Ground-state bootstrap of a Fermi–Pasta–Ulam–Tsingou chain with fixed ends

On the whole of ℝ⁴, with ħ = 1, H = ½(p_x² + p_y² + p_z² + p_w²) + V and
  V = 0.1[x⁴ + (y − x)⁴ + (z − y)⁴ + (w − z)⁴ + w⁴].
Bound the ground energy E₀ on both sides.

Bounds, including derived ones, are rounded outwards (lower ones down, upper ones up). Widths, growth factors and percentages come from the printed numbers, and keep two significant digits.

Expanded, V = 0.2x⁴ − 0.4x³y + 0.6x²y² − 0.4xy³ + 0.2y⁴ − 0.4y³z + 0.6y²z² − 0.4yz³ + 0.2z⁴ − 0.4z³w + 0.6z²w² − 0.4zw³ + 0.2w⁴. The ground state is invariant under (x, y, z, w) → (−x, −y, −z, −w) and (x, y, z, w) → (w, z, y, x). The partial derivatives of V are
  V_x = 0.8x³ − 1.2x²y + 1.2xy² − 0.4y³
  V_y = −0.4x³ + 1.2x²y − 1.2xy² + 0.8y³ − 1.2y²z + 1.2yz² − 0.4z³
  V_z = −0.4y³ + 1.2y²z − 1.2yz² + 0.8z³ − 1.2z²w + 1.2zw² − 0.4w³
  V_w = −0.4z³ + 1.2z²w − 1.2zw² + 0.8w³
Stationarity, ⟨[H, O]⟩ = 0, gives
  O = xp_x: ⟨p_x²⟩ = 0.8⟨x⁴⟩ − 1.2⟨x³y⟩ + 1.2⟨x²y²⟩ − 0.4⟨xy³⟩
  O = yp_y: ⟨p_y²⟩ = −0.4⟨x³y⟩ + 1.2⟨x²y²⟩ − 1.2⟨xy³⟩ + 0.8⟨y⁴⟩ − 1.2⟨y³z⟩ + 1.2⟨y²z²⟩ − 0.4⟨yz³⟩
  O = xp_y − yp_x: −0.4⟨x⁴⟩ + 0.4⟨x³y⟩ − 0.4⟨xy³⟩ − 1.2⟨xy²z⟩ + 1.2⟨xyz²⟩ − 0.4⟨xz³⟩ + 0.4⟨y⁴⟩ = 0
  O = xp_z − zp_x: −0.8⟨x³z⟩ + 1.2⟨x²yz⟩ − 0.4⟨xy³⟩ − 1.2⟨xyz²⟩ + 0.8⟨xz³⟩ − 1.2⟨xz²w⟩ + 1.2⟨xzw²⟩ − 0.4⟨xw³⟩ + 0.4⟨y³z⟩ = 0
  O = yp_w − wp_y: 0.4⟨x³w⟩ − 1.2⟨x²yw⟩ + 1.2⟨xy²w⟩ − 0.8⟨y³w⟩ + 1.2⟨y²zw⟩ − 0.4⟨yz³⟩ − 1.2⟨yzw²⟩ + 0.8⟨yw³⟩ + 0.4⟨z³w⟩ = 0
  O = zp_w − wp_z: 0.4⟨y³w⟩ − 1.2⟨y²zw⟩ + 1.2⟨yz²w⟩ − 0.4⟨z⁴⟩ + 0.4⟨z³w⟩ − 0.4⟨zw³⟩ + 0.4⟨w⁴⟩ = 0
So E₀ = ⟨ε⟩, with ε = 0.6x⁴ − 1.2x³y + 1.8x²y² − 1.2xy³ + 0.6y⁴ − 1.2y³z + 1.8y²z² − 1.2yz³ + 0.6z⁴ − 1.2z³w + 1.8z²w² − 1.2zw³ + 0.6w⁴.

Every state has ⟨O†O⟩ ≥ 0, and the ground state also has ⟨O†[H, O]⟩ ≥ 0, as O cannot lower its energy. For O = ∂_x + W, with a polynomial W, these are ⟨P⟩ ≥ 0 and ⟨N⟩ ≥ 0, where
  P = xV_x + W² − W_x, N = ½V_xx − 2WV_x + 0.5|∇W|², and likewise in the other variables.

From below:
  O = ∂_x + 0.8x − 0.3y: P₁ = 0.8x⁴ − 1.2x³y + 1.2x²y² − 0.4xy³ + 0.64x² − 0.48xy + 0.09y² − 0.8
  O = ∂_y − 0.3x + 0.8y − 0.3z: P₂ = −0.4x³y + 1.2x²y² − 1.2xy³ + 0.8y⁴ − 1.2y³z + 1.2y²z² − 0.4yz³ + 0.09x² − 0.48xy + 0.18xz + 0.64y² − 0.48yz + 0.09z² − 0.8
  O = ∂_z − 0.3y + 0.8z − 0.3w: P₃ = −0.4y³z + 1.2y²z² − 1.2yz³ + 0.8z⁴ − 1.2z³w + 1.2z²w² − 0.4zw³ + 0.09y² − 0.48yz + 0.18yw + 0.64z² − 0.48zw + 0.09w² − 0.8
  O = ∂_w − 0.3z + 0.8w: P₄ = −0.4z³w + 1.2z²w² − 1.2zw³ + 0.8w⁴ + 0.09z² − 0.48zw + 0.64w² − 0.8
  ε − 0.5P₁ − 0.5P₂ − 0.5P₃ − 0.5P₄ = 0.2x⁴ − 0.4x³y + 0.6x²y² − 0.4xy³ + 0.2y⁴ − 0.4y³z + 0.6y²z² − 0.4yz³ + 0.2z⁴ − 0.4z³w + 0.6z²w² − 0.4zw³ + 0.2w⁴ − 0.365x² + 0.48xy − 0.09xz − 0.41y² + 0.48yz − 0.09yw − 0.41z² + 0.48zw − 0.365w² + 1.6
This is 1.06 plus a sum of squares, whose exact Gram matrix has size 10.
Hence E₀ ≥ 1.06.

From above:
  O = ∂_x + 1.8x − 0.1y: N₅ = −2.88x⁴ + 4.48x³y − 4.56x²y² + 1.68xy³ − 0.08y⁴ + 1.2x² − 1.2xy + 0.6y² + 1.625
  O = ∂_y − 0.1x + 1.8y: N₆ = −0.08x⁴ + 1.68x³y − 4.56x²y² + 4.48xy³ − 0.24xy²z + 0.24xyz² − 0.08xz³ − 2.88y⁴ + 4.32y³z − 4.32y²z² + 1.44yz³ + 0.6x² − 1.2xy + 1.2y² − 1.2yz + 0.6z² + 1.625
  O = ∂_z + 1.8z − 0.1w: N₇ = 1.44y³z − 0.08y³w − 4.32y²z² + 0.24y²zw + 4.32yz³ − 0.24yz²w − 2.88z⁴ + 4.48z³w − 4.56z²w² + 1.68zw³ − 0.08w⁴ + 0.6y² − 1.2yz + 1.2z² − 1.2zw + 0.6w² + 1.625
  O = ∂_w − 0.1z + 1.8w: N₈ = −0.08z⁴ + 1.68z³w − 4.56z²w² + 4.48zw³ − 2.88w⁴ + 0.6z² − 1.2zw + 1.2w² + 1.625
  −ε − 0.3N₅ − 0.3N₆ − 0.3N₇ − 0.3N₈ = 0.288x⁴ − 0.648x³y + 0.936x²y² − 0.648xy³ + 0.072xy²z − 0.072xyz² + 0.024xz³ + 0.288y⁴ − 0.528y³z + 0.024y³w + 0.792y²z² − 0.072y²zw − 0.528yz³ + 0.072yz²w + 0.288z⁴ − 0.648z³w + 0.936z²w² − 0.648zw³ + 0.288w⁴ − 0.54x² + 0.72xy − 0.72y² + 0.72yz − 0.72z² + 0.72zw − 0.54w² − 1.95
This is −2.85 plus a sum of squares, whose exact Gram matrix has size 11.
Hence E₀ ≤ 2.85.

Give weight 1 to x, y, z and w and weight 2 to each momentum. Both conditions, for all O up to a total weight, and stationarity, for products of two such O, form a semidefinite program in the moments. Its least and greatest ⟨H⟩ bound E₀, and its duals are checked exactly. The width between the bounds is relative to the zero-point energy, E₀ − min V ≈ 1.70.

constraints | free moments | lower | upper | width | seconds
⟨V⟩ with position moments only | 25 | 0 | none | — | 0.03
weight 2, without ⟨O†[H, O]⟩ ≥ 0 | 23 | 1.20 | none | — | 0.05
weight 2 (19 operators) | 23 | 1.20 | 2.49 | 0.76 | 0.06
weight 3 (55 operators) | 79 | 1.6973 | 1.750 | 0.031 | 0.5
weight 4 (140 operators) | 209 | 1.701405 | 1.70211 | 4.1×10⁻⁴ | 15

Trial states give E₀ ≤ 1.91 (Hartree product) and E₀ ≤ 1.701439 (15 oscillator states a variable). The bootstrap's upper bound passes the first at weight 3.

With constraints left out at weight 3, each bound's distance from the opposite end of the best interval, [1.701405, 1.701439], grows by the factor in brackets:

restriction | lower | upper
momenta appear in no product | 1.690 (×2.8) | 2.30 (×12)
no O above weight 2 mixes three variables | 1.6967 (×1.1) | 1.750 (×1.0)
⟨O†O⟩ only without momenta | 0.57 (×270) | 2.33 (×13)
⟨O†O⟩ only to weight 2 | 1.20 (×120) | 2.49 (×16)
no O of weight 3 acts on x or w | 1.39 (×75) | 2.25 (×11)

The same constraints bound other means. The further columns are uncertified.

mean of | certified at weight 3 | a loose optimum at weight 2, without ⟨O†[H, O]⟩ ≥ 0 | Hartree product state
x² | [0.508, 0.540] | 0.7322 | 0.43
y² | [0.561, 0.609] | 0.85 | 0.37
xy | [0.186, 0.219] | 0.30 | 0 within 10⁻⁴
yw | [0.093, 0.126] | 0.17 | 0 within 10⁻⁴
x⁴ | [0.756, 0.808] | 0.5473 | 0.50
p_x² | [0.556, 0.576] | 0.40 | 0.59

The loose optimum has ⟨x⁴⟩/⟨x²⟩² = 1.02, while the true ratio is in [2.59, 3.14]. The variance of x is at least 0.508, so the dipole sum rule makes its polarizability at least 4 × 0.508² ≥ 1.032. A Gaussian with variances 0.42, 0.37, 0.37 and 0.42 gives E₀ ≤ 1.916, above the best upper bound by 13% of the zero-point energy.